Moment hierarchy for the transverse-field Ising model on a modulated simple cubic lattice, J = (1, −1, 0.5, −1), h = 1.5

Spins 1/2 with Pauli matrices X, Y, Z sit on an infinite simple cubic lattice with a periodic pattern of couplings. Its 3D cell has three sites (A1, A2, B), and B(1,0,0) is B shifted by (1,0,0) cells. Each cell's nine bonds form four symmetry classes:
class 1, J₁ = 1: A1–A2 (making dimers)
class 2, J₂ = −1: B–B(1,0,0), B–B(0,1,0) (making sheets)
class 3, J₃ = 0.5: A1–A1(1,0,0), A1–A1(0,1,0), A2–A2(1,0,0), A2–A2(0,1,0) (making sheets)
class 4, J₄ = −1: A1–B(0,0,−1), A2–B (making three-site paths)
H = Σ J ZᵢZⱼ − h Σ Xᵢ counts each bond once, with h = 1.5. Bound the ground-state energy per site, e.

Bounds and proved ranges are rounded outwards (lower ends down, upper ends up). Gaps and percentages come from the printed numbers.

Let z₁, z₂, z₃, z₄ be the means of ⟨ZZ⟩ over each class and x(A), x(B) those of ⟨X⟩ over each letter's sites. Then e = (1/3)z₁ − (2/3)z₂ + (2/3)z₃ − (2/3)z₄ − x(A) − 0.5 x(B). A site's X term anticommutes with its half of its bonds, of norm 2 at an A site and 3 at a B site. Their squares add, so e ≥ −(2/3)√(1.5² + 2²) − (1/3)√(1.5² + 3²) ≥ −2.7848.

Any state bounds e from above. These repeat a unit along the given cell vectors, perhaps with commuting or disjoint gates on top, so that interval arithmetic can evaluate them on the infinite lattice.
optimized unit | repeated by | e ≤
six unentangled spins | (1,1,0) (1,0,−1) (1,−1,0) | −2.0460
six spins with 18 commuting gates exp(−iθSᶻSᶻ), one a bond, in local axes | (1,1,0) (1,0,−1) (1,−1,0) | −2.0558
one 12-site cluster | (2,0,0) (1,0,−1) (0,2,0) | −2.0514
one 12-site cluster joined by three 4-site gates | (2,0,0) (1,0,−1) (0,2,0) | −2.0557

The matrix ⟨P†Q⟩ over any list of operators is positive semidefinite in every state. A ground state averaged over symmetries keeps its energy, so entries can be equated under translations and 16 point operations, and many vanish or coincide by spin symmetries and time reversal. Optimizing over the remaining entries, or moments, is a semidefinite program, whose dual certificate is verified in interval arithmetic. Lists are centred on A1 and B, with 1 included, and reach is the sum of an operator's sites' distances from the centre, in bonds. For example, with A1, A2, A1(1,0,0), B(0,0,−1) as sites 0 to 3, the matrix's real part includes
P \ Q | Z₀ | Z₁ | Z₂ | Z₃ | iY₀
Z₀ | 1 | z₁ | z₃ | z₄ | x(A)
Z₁ | z₁ | 1 | ⟨Z₁Z₂⟩ | ⟨Z₁Z₃⟩ | 0
Z₂ | z₃ | ⟨Z₁Z₂⟩ | 1 | ⟨Z₂Z₃⟩ | 0
Z₃ | z₄ | ⟨Z₁Z₃⟩ | ⟨Z₂Z₃⟩ | 1 | 0
iY₀ | x(A) | 0 | 0 | 0 | 1

rung | operators added (how many at each centre) | moments | e ≥ | relative gap to −2.0558 | seconds
1 | X, Y, Z to reach 1 (21+21); H's own bond strings to reach 1 (6+6) | 51 | −2.2182 | 7.9% | <0.1
2 | X, Y, Z to reach 3 (189+189); H's own bond strings to reach 3 (36+36) | 531 | −2.1622 | 5.2% | 0.6
3 | other Pauli strings on bonds to reach 1 (48+48) | 1087 | −2.0951 | 1.9% | 2
4 | H's own bond strings to reach 7 (264+264); other Pauli strings on bonds to reach 3 (288+288) | 4391 | −2.0768 | 1.0% | 64

Starting from rung 3's −2.0951, each group of operators is either dropped or extended by one shell, and the extensions' gains were used to choose rung 4:
operators | e ≥ if dropped | next reach (how many) | moments | e ≥ if extended
X, Y, Z | −2.1397 | 4 (387+387) | 1852 | −2.0935
H's own bond strings | −2.1527 | 5 (114+114) | 1579 | −2.0895
other Pauli strings on bonds | −2.1622 | 3 (288+288) | 2818 | −2.0774
Dropping other Pauli strings on bonds costs most, 0.0671 or 171% of that rung's gap. Of the extensions that were run, that of other Pauli strings on bonds gains most, 0.0177 or 45% of that rung's gap.

Rung 4 raises the −2.7848 found by hand to −2.0768, with a separate certificate that isn't printed. So −2.0768 ≤ e ≤ −2.0558, which is 0.0098 to 0.0308 below the unentangled state's −2.0460. Diagonalizing 15 sites with periods (2,−1,0) (1,2,0) (0,0,1) gives an uncertified −1.9216, which the upper bound rules out for the infinite lattice. Minimizing and maximizing a mean under rung 3 and e ≤ −2.0558 bounds it too.
symmetry-averaged mean | rung 4, uncertified | best trial state | proved range
z₁ | −0.687 | −0.701 | −0.870 to −0.427
z₂ | 0.770 | 0.782 | 0.427 to 0.957
z₃ | −0.604 | −0.689 | not run
z₄ | 0.183 | 0.128 | not run
x(A) | 0.585 | 0.540 | not run
x(B) | 0.448 | 0.434 | 0.202 to 0.709
ZZ on A1–A2(1,0,0) (2 steps) | 0.594 | not run | 0.215 to 0.847
ZZ on A1–A1(1,1,0) (2 steps) | 0.625 | not run | 0.281 to 0.849
ZZ on A1–A2(1,1,0) (3 steps) | −0.621 | not run | −0.851 to −0.271
ZZ on A1–B(1,1,−1) (3 steps) | 0.167 | not run | not run
ZZ on A1–B(1,1,0) (4 steps) | −0.172 | not run | not run

At other values of h, rung 3 and a state with commuting gates, its repeating unit and angles chosen afresh for each row, give these bounds, beside some of the rung's uncertified means:
h | e ≥ | e ≤ | relative gap | x(A) | x(B) | ZZ on A1–A2(1,0,0)
0 | −1.6667 | −1.6666 | 0.0060% | 0.00 | 0.00 | 1.00
0.5 | −1.7141 | −1.7114 | 0.16% | 0.20 | 0.18 | 0.95
1 | −1.8598 | −1.8430 | 0.91% | 0.41 | 0.34 | 0.81
2 | −2.4023 | −2.3472 | 2.3% | 0.74 | 0.56 | 0.37
2.5 | −2.7694 | −2.7191 | 1.8% | 0.86 | 0.65 | 0.18
3.5 | −3.6529 | −3.6352 | 0.49% | 0.96 | 0.90 | 0.03